A particle in a tetromino

· A B
C D ·

A to D are unit squares. Bound the lowest eigenvalue λ of the continuum −∇² in the lettered region, with ψ = 0 on its walls. Which shared edges matter most to the lower bound?

Bounds are rounded outwards (lower ones down, upper ones up). Gaps, losses and percentages come from the printed bounds.

Enlarging the region lowers λ, so the enclosing 3×2 box gives λ ≥ π²(1/9 + 1/4) ≥ 3.564. Rounding it into a disc of the same area 4 also lowers it (Faber–Krahn), so λ ≥ 2.4048²π/4 ≥ 4.542. Along a wall-to-wall chord of length ℓ, the kinetic energy is at least π²/ℓ² per unit probability. Summed over the axis-parallel chords through a point, 1/ℓ² is 1/4 + 1/4 = 1/2 in A and D; 1/4 + 1 = 5/4 in B and C. So λ ≥ π²/2 ≥ 4.934.

The inscribed 2×1 rectangle AB gives λ ≤ 5π²/4 ≤ 12.34. A better trial state mixes the normalized ground states of three rectangles, each extended by zero: u₁ on AB (2×1, level 12.34), u₂ on AD (1×2, level 12.34) and u₃ on CD (2×1, level 12.34). Where they overlap, (∫uᵢuⱼ, ∫∇uᵢ·∇uⱼ) is (0.360, 1.78) for u₁u₂ and u₂u₃. These are rounded to the safe side, and ψ = 7u₁ + 10u₂ + 7u₃ has ∫ψ² ≥ 298.8 and ∫|∇ψ|² ≤ 2941.72, so λ ≤ 9.846.

Hersch's method gives each shared edge its own number p, and adds p∫ψ² over that edge to the energy on one side and −p∫ψ² on the other, which changes nothing in total. Each square then separates into intervals with these Robin coefficients at their ends (∞ at walls), and λ is at least the lowest square's level. The table gives each interval's two coefficients and its ground state, with rounded constants and coordinates measured within the square, and adds up the exact levels, each rounded down.

square | x ends: ground state | y ends: ground state | level ≥
A | (∞, 1.7): sin(2.22x) | (0, ∞): cos(πy/2) | 4.94 + 2.46 = 7.40
B | (−1.7, ∞): sinh(1.55(1−x)) | (∞, ∞): sin(πy) | −2.42 + 9.86 = 7.44
C | (∞, −1.7): sinh(1.55x) | (∞, ∞): sin(πy) | −2.42 + 9.86 = 7.44
D | (1.7, ∞): sin(2.22(1−x)) | (∞, 0): sin(πy/2) | 4.94 + 2.46 = 7.40

Hence λ ≥ 7.40, set by A and D. Subdividing tightens this. Each row below uses the optimal p on its grid for the lower bound, and Rayleigh–Ritz with piecewise biquadratic functions for the upper one. Graded parts grow as 1:3:5:… from both ends.

parts per side | numbers p | functions | lower | upper | gap/upper | time
1 | 3 | 7 | 7.42 | 8.95 | 17% | 8 ms
2 equal | 22 | 45 | 7.94 | 8.79 | 9.7% | 9 ms
4 equal | 108 | 217 | 8.32 | 8.72 | 4.6% | 20 ms
8 equal | 472 | 945 | 8.51 | 8.69 | 2.1% | 50 ms
8 graded | 472 | 945 | 8.583 | 8.672 | 1.0% | 50 ms
16 graded | 1968 | 3937 | 8.643 | 8.669 | 0.30% | 0.2 s

The certificate's 7.40 closes 66% of the gap between the chords' 4.934 and the upper bound 8.669.

The undivided squares give 7.420 with optimal p. Here one edge at a time is held at p = 0, a plain Neumann cut, and the others are re-optimized.

edge | size of its best p | λ ≥ | loss
A–B or C–D | 1.71 | 6.135 | 1.285
A–D | 0 | 7.420 | <0.001